Boundary terms in a cluster bound for the spinless t–V model on the diamond chain at n = 1/3

Spinless fermions move on an infinite one-dimensional lattice with sites A, B and C in each cell. Each cell's bonds, with the far end's cell offset in brackets, are A–B, A–C, B–A(1), C–A(1). Coordination numbers are 4 for A, and 2 for B and C.

  H = Σ_bonds [−t T_ij + V n_i n_j],

with T_ij = c†_i c_j + h.c. and n_i = c†_i c_i. Here t = 1 and V = 1.5. There are n = 1/3 fermions per site, or 1 per cell, and e is the ground-state energy per site.

Take the cluster B0 C0 A1 B1 C1 A2 B2, with sites numbered 1 to 7 in that order. Sites are named by position, so B1 is site B of cell 1. Which equalities between the means of equivalent operators raise its lower bound on e most, starting from equal weights?

Bounds are rounded outwards (lower ones down, upper ones up). Gaps and percentages come from the printed numbers.

Averaging a ground state over the lattice's symmetries keeps its energy and gives equivalent terms equal means. The equivalent sites are B ~ C. So if a cluster operator h has the same total coefficient, for each type of term, as one cell of H − μ Σ n_i, then 3e − μ = ⟨h⟩, which is at least the lowest level λ of h over all sectors of particle number. Each bound has its own best μ, and a cluster's means refer to a mixture of the lowest states of h with the right density. The cluster has the bonds 13 23 34 35 46 56 67. Equal weights give
  h = −(4/7)(T_13 + T_23 + T_34 + T_35 + T_46 + T_56 + T_67) + (6/7)(n_1 n_3 + n_2 n_3 + n_3 n_4 + n_3 n_5 + n_4 n_6 + n_5 n_6 + n_6 n_7) − μ[0.5(n_3 + n_6) + 0.4(n_1 + n_2 + n_4 + n_5 + n_7)],
and e ≥ −0.6034 at μ ≈ 0.85. The largest sector has 35 states. Some of the means that should agree are (uncertified)
  T_13 0.599, T_23 0.599, T_34 0.318, T_35 0.318, T_46 0.433, T_56 0.433, T_67 0.752;
  n_1 n_3 0.043, n_2 n_3 0.043, n_3 n_4 0.029, n_3 n_5 0.029, n_4 n_6 0.021, n_5 n_6 0.021, n_6 n_7 0.006;
  n_3 0.448, n_6 0.523;
  n_1 0.355, n_2 0.355, n_4 0.142, n_5 0.142, n_7 0.292.

Upper bounds come from trial states. Uncorrelated sites, filled at random, have energy 2/9. A Hartree–Fock state with about equal densities on equivalent sites gives e ≤ −0.4526. A matrix-product state of bond dimension 16 gives e ≤ −0.4640. A gap is the distance from a lower bound to −0.4640, relative to the energy 2/9 + 0.4640 ≈ 0.6862 gained over the uncorrelated sites.

If operators F and G are equivalent in the lattice, a multiple of F − G may be added to h, and the best one forces ⟨F⟩ = ⟨G⟩. For the five types of operator whose means disagree most, among simple ones on up to three orbitals, imposing just the most violated relation gives
  T_67 − T_35, with mean 0.434: e ≥ −0.5726;
  n_2 − n_5, with mean 0.213: e ≥ −0.5998;
  n_1 n_2 − n_4 n_5, with mean 0.156: e ≥ −0.6008;
  n_2 T_13 − n_4 T_35, with mean 0.147: e ≥ −0.6013;
  n_3 T_45 − n_3 T_12, with mean 0.124: e ≥ −0.5938.
Each step below makes such trials and keeps the best, reoptimizing all coefficients. An arrow is a translation, and ~ another symmetry.
step | F | G | their sites | ⟨F⟩, ⟨G⟩ before | both after | lower bound | its rise as a share of the starting gap
1 | T_67 | T_35 | A2 B2 ~ A1 C1 | 0.752, 0.318 | 0.483 | −0.5726 | 22%
2 | T_46 | T_34 | B1 A2 ~ A1 B1 | 0.577, 0.225 | 0.361 | −0.5606 | 8.6%
3 | T_56 | T_46 | C1 A2 ~ B1 A2 | 0.581, 0.361 | 0.428 | −0.5542 | 4.6%
4 | T_37 | T_26 | A1 B2 ~ C0 A2 | −0.107, −0.332 | −0.167 | −0.5506 | 2.6%
5 | n_6 T_37 | n_3 T_16 | A2 A1 B2 ~ A1 B0 A2 | −0.081, −0.201 | −0.109 | −0.5477 | 2.1%
6 | T_67 | T_46 | A2 B2 ~ B1 A2 | 0.556, 0.401 | 0.450 | −0.5435 | 3.0%
7 | n_6 T_45 | n_3 T_12 | A2 B1 C1 → A1 B0 C0 | 0.077, 0.021 | 0.054 | −0.5417 | 1.3%
8 | n_7 T_34 | n_2 T_56 | B2 A1 B1 ~ C0 C1 A2 | 0.211, 0.120 | 0.160 | −0.5382 | 2.5%
9 | n_7 T_35 | n_1 T_56 | B2 A1 C1 ~ B0 C1 A2 | 0.178, 0.119 | 0.148 | −0.5369 | 0.9%
10 | T_26 | T_16 | C0 A2 ~ B0 A2 | −0.242, −0.311 | −0.253 | −0.5355 | 1.0%
11 | n_2 T_34 | n_5 T_67 | C0 A1 B1 → C1 A2 B2 | 0.121, 0.066 | 0.090 | −0.5340 | 1.1%
12 | n_6 T_34 | n_3 T_56 | A2 A1 B1 ~ A1 C1 A2 | 0.200, 0.164 | 0.171 | −0.5327 | 0.9%
13 | n_1 T_34 | n_7 T_46 | B0 A1 B1 ~ B2 B1 A2 | 0.121, 0.079 | 0.097 | −0.5321 | 0.4%
14 | n_7 T_26 | n_2 T_37 | B2 C0 A2 ~ C0 A1 B2 | 0.018, −0.003 | 0.007 | −0.5316 | 0.4%
15 | n_4 T_56 | n_2 T_13 | B1 C1 A2 ~ C0 B0 A1 | 0.047, 0.022 | 0.034 | −0.5312 | 0.3%

Steps 4, 5, 7, 8, 9, 10, 11, 12, 13, 14 and 15 bring in operators that h did not contain. Rounded to three decimals, the final certificate, at μ = 0.694, adds to h
  0.525(T_67 − T_35) + 0.779(T_46 − T_34) + 0.416(T_56 − T_46) + 0.242(T_37 − T_26) + 0.229(n_6 T_37 − n_3 T_16) + 0.125(T_67 − T_46) + 0.392(n_6 T_45 − n_3 T_12) + 0.299(n_7 T_34 − n_2 T_56) + 0.172(n_7 T_35 − n_1 T_56) + 0.058(T_26 − T_16) + 0.231(n_2 T_34 − n_5 T_67) + 0.175(n_6 T_34 − n_3 T_56) + 0.109(n_1 T_34 − n_7 T_46) + 0.128(n_7 T_26 − n_2 T_37) + 0.062(n_4 T_56 − n_2 T_13).
With 0, 1, 2, … fermions the lowest levels are about 0.00, −2.287, −2.288, −2.288, −2.280, −2.287, −0.06, 3.92. The proved minimum gives e ≥ [−2.2879 + 0.694]/3 = −0.5313. A separate certificate, not shown, has less rounded coefficients, and its own minimum over all particle numbers gives −0.5312.

Optimizing the weights of H's terms imposes 17 relations and gives −0.5450. Whole families add to that:
family | more relations | lower bound | share of that gap closed
+ n_k T_ij | 67 | −0.5262 | 23%
+ T_ij | 7 | −0.5306 | 18%
+ n_k n_i n_j | 20 | −0.5348 | 13%
+ n_i n_j | 7 | −0.5370 | 10%
+ the families on up to two orbitals together | 14 | −0.5280 | 21%
+ the families on up to three orbitals together | 101 | −0.5231 | 27%
The single families' largest mismatches at the optimized weights are n_6 T_37 −0.090 against n_3 T_16 −0.179; T_37 −0.167 against T_16 −0.341; n_3 n_6 n_7 0.014 against n_1 n_3 n_6 0.001; n_3 n_7 0.099 against n_1 n_6 0.069.
The last row took 1 s from a warm start, and the 15 chosen relations reach 90% of its gain over their starting point.

The gap 0.0591 of the best bound splits among the terms of H by the difference of their uncertified means:
term | coefficient per site | mean in the bound | in the best trial state | part of the gap
T_ij | −4/3 | 0.44994 | 0.44060 | 0.012
n_i n_j | 2 | 0.03845 | 0.06171 | 0.047

Result: −0.5231 ≤ e ≤ −0.4640, a gap of 8.6%. The lower bound comes from adding the families on up to three orbitals together, by a separate certificate that is not shown. The best mean-field energy found, −0.4526, is too high by 0.0114 to 0.0705.